Building the Kantorovich potential of five electrons on 10 sites of a simple cubic lattice

A finite lattice model has five electrons, at most one per site. The sites are A (1,0,0), B (3,0,0), C (1,1,0), D (2,1,0), E (1,0,1), F (2,0,1), G (0,1,1), H (1,1,1), J (2,1,1), K (2,2,1). The Coulomb pair energy 60/r is rounded to w = 60, 42, 35, 30, 27, 24, 18 at squared distances r² = 1, 2, 3, 4, 5, 6, 11. The mean occupations are ρ = A 0.4, B 0.25, C 0.55, D 0.85, E 0.4, F 0.35, G 0.85, H 0.55, J 0.45, K 0.35. A plan is a mixture of configurations (lists of occupied sites) with these means, and V is the least mean repulsion of any plan. No quantum state with these occupations has less.

The pair energies are
   B  C  D  E  F  G  H  J  K
A 30 60 42 60 42 35 42 35 24
B    27 42 27 42 18 24 35 24
C       60 42 35 42 60 42 35
D          35 42 27 42 60 42
E             60 42 60 42 27
F                27 42 60 30
G                   60 30 27
H                      60 42
J                         60

Given any potential u on the sites, call a configuration's repulsion minus its sum of u its net energy. If c is the lowest of the 252 net energies, averaging gives V ≥ c + Σ u_i ρ_i. Start from u = 0. The lowest configuration is ABFGK, so V ≥ c = 30 + 42 + 35 + 24 + 42 + 18 + 24 + 27 + 30 + 27 = 299.

If every lowest configuration has at most k electrons in a set S, but ρ(S) > k, raising u on S by δ gains δ(ρ(S) − k), until a fuller configuration ties. Each step scans many sets for an S with a large gain. It lists the configurations that are lowest, then one that ties with them soonest and its present net energy. A site written twice counts double, and is raised by 2δ.
1. S = ACDEFHJ has ρ = 3.55 but gets 2 from ABFGK. ADFGK has 3 there, at 338, so δ = 39. Now u = (39, 0, 39, 39, 39, 39, 0, 39, 39, 0), c = 221, V ≥ 359.45.
2. S = CDGH has ρ = 2.8 but gets at most 2 from ABFGK, ADFGK. ABDGH has 3 there, at 362 − 39 − 39 − 39 = 245, so δ = 24. Now u = (39, 0, 63, 63, 39, 39, 24, 63, 39, 0), c = 173, V ≥ 378.65.
3. S = DEHJK has ρ = 2.6 but gets at most 2 from ABDGH, ADFGH, ADFGK, BCDEG, BCDFG. BDEGK has 3 there, at 311 − 63 − 39 − 24 = 185, so δ = 12. Now u = (39, 0, 63, 75, 51, 39, 24, 75, 51, 12), c = 149, V ≥ 385.85.
4. S = CGHJK has ρ = 2.75 but gets 2 from ABDGH, ADFGH, ADFGK, BCDEG, BDEGK. CDEGK has 3 there, at 379 − 63 − 75 − 51 − 24 − 12 = 154, so δ = 5. Now u = (39, 0, 68, 75, 51, 39, 29, 80, 56, 17), c = 139, V ≥ 389.6.
5. S = CHJ has ρ = 1.55 but gets at most 1 from ABDGH, ADFGH, ADFGK, BCDEG, BDEGK, CDEGK, CDFGK. BCEGJ has 2 there, at 347 − 68 − 51 − 29 − 56 = 143, so δ = 4. Now u = (39, 0, 72, 75, 51, 39, 29, 84, 60, 17), c = 135, V ≥ 391.8.
6. S = ACGHJK has ρ = 3.15 but gets at most 3 from ABDGH, ADFGH, BCDEG, BCEGJ, CDEGJ, CDEGK, CDFGK. ADGHK has 4 there, at 383 − 39 − 75 − 29 − 84 − 17 = 139, so δ = 4. Now u = (43, 0, 76, 75, 51, 39, 33, 88, 64, 21), c = 123, V ≥ 392.4.
7. S = CH has ρ = 1.1 but gets 1 from ABDGH, ADFGH, ADGHK, BCEGJ, CDEGJ, CDEGK, CDFGK. CDFGH has 2 there, at 437 − 76 − 75 − 39 − 33 − 88 = 126, so δ = 3. Now u = (43, 0, 79, 75, 51, 39, 33, 91, 64, 21), c = 120, V ≥ 392.7.
8. S = BDEFHJK has ρ = 3.2 but gets 3 from ABDGH, ADFGH, ADGHK, BCEGJ, CDEGJ, CDEGK, CDFGH, CDFGK. ADFHK has 4 there, at 390 − 43 − 75 − 39 − 91 − 21 = 121, so δ = 1. Now u = (43, 1, 79, 76, 52, 40, 33, 92, 65, 22), c = 117, V ≥ 392.9.
9. S = BDEFGHJK has ρ = 4.05 but gets 4 from ABDGH, ADFGH, ADFHK, ADGHK, BCEGJ, CDEGJ, CDEGK, CDFGH, CDFGK. DFGHK has 5 there, at 381 − 76 − 40 − 33 − 92 − 22 = 118, so δ = 1. Now u = (43, 2, 79, 77, 53, 41, 34, 93, 66, 23), c = 113, V ≥ 392.95.
10. S = ABCDFGHJJK has ρ = 5.05 but gets at most 5 from ABDGH, ADFGH, ADFHK, ADGHK, BCEGJ, CDEGJ, CDEGK, CDFGH, CDFGK, DFGHK. ADGHJ has 6 there, at 433 − 43 − 77 − 34 − 93 − 66 = 120, so δ = 7. Now u = (50, 9, 86, 84, 53, 48, 41, 100, 80, 30), c = 78, V ≥ 393.3.

The lowest configurations can now be mixed into ρ, and such a plan attains the bound:
probability | configuration | repulsion | sum of u
0.25 | CDEGJ | 60 + 42 + 42 + 42 + 35 + 27 + 60 + 42 + 42 + 30 = 422 | 344
0.15 | ADFHK | 42 + 42 + 42 + 24 + 42 + 42 + 42 + 42 + 30 + 42 = 390 | 312
0.15 | BCEGJ | 27 + 27 + 18 + 35 + 42 + 42 + 42 + 42 + 42 + 30 = 347 | 269
0.1 | ABDGH | 30 + 42 + 35 + 42 + 42 + 18 + 24 + 27 + 42 + 60 = 362 | 284
0.1 | ADGHK | 42 + 35 + 42 + 24 + 27 + 42 + 42 + 60 + 27 + 42 = 383 | 305
0.1 | CDFGH | 60 + 35 + 42 + 60 + 42 + 27 + 42 + 27 + 42 + 60 = 437 | 359
0.05 | ADGHJ | 42 + 35 + 42 + 35 + 27 + 42 + 60 + 60 + 30 + 60 = 433 | 355
0.05 | CDFGK | 60 + 35 + 42 + 35 + 42 + 27 + 42 + 27 + 30 + 27 = 367 | 289
0.05 | DFGHK | 42 + 27 + 42 + 42 + 27 + 42 + 30 + 60 + 27 + 42 = 381 | 303
Hence V = 0.25·422 + 0.15·390 + 0.15·347 + 0.1·362 + 0.1·383 + 0.1·437 + 0.05·433 + 0.05·367 + 0.05·381 = 393.3, which is 69.97 below the mean field, Σ_{i<j} w_ij ρ_i ρ_j ≈ 463.27. Relative to that 69.97, the gap was 135% initially, 21% after step 2, 2.1% after step 5, 0.57% after step 8 and 0.50% after step 9.

Since c doesn't depend on ρ, the same u is a tangent bound for every other density:
charge moved | tangent bound | exact | an optimal plan
0.1 from A to D | 393.3 + 0.1·34 = 396.7 | 397 | 0.35 CDEGJ + 0.15 DFGHK + 0.1 ABDGH + 0.1 ABDHK + 0.1 CDFGH + 0.05 ADFHK + 0.05 ADGHJ + 0.05 BCEGJ + 0.05 CDFGK
0.1 from A to H | 393.3 + 0.1·50 = 398.3 | 398.9 | 0.2 CDEGJ + 0.15 BCEGJ + 0.15 CDFGH + 0.15 DFGHK + 0.1 ADGHJ + 0.1 ADGHK + 0.05 ABDHK + 0.05 ADFHK + 0.05 BCDEH
0.45 from D to E | 393.3 − 0.45·31 = 379.35 | 399.15 | 0.25 BCEGJ + 0.2 CEFGK + 0.15 ADEHK + 0.15 ADFGH + 0.1 CEGHJ + 0.05 ADEGH + 0.05 AEGHJ + 0.05 DEGHJ
0.55 from H to A | 393.3 − 0.55·50 = 365.8 | 385.6 | 0.2 ADEGJ + 0.2 ADFGK + 0.15 ABCGJ + 0.15 ACDEK + 0.15 ACDFG + 0.05 ABDGJ + 0.05 ACDGJ + 0.05 BCDEG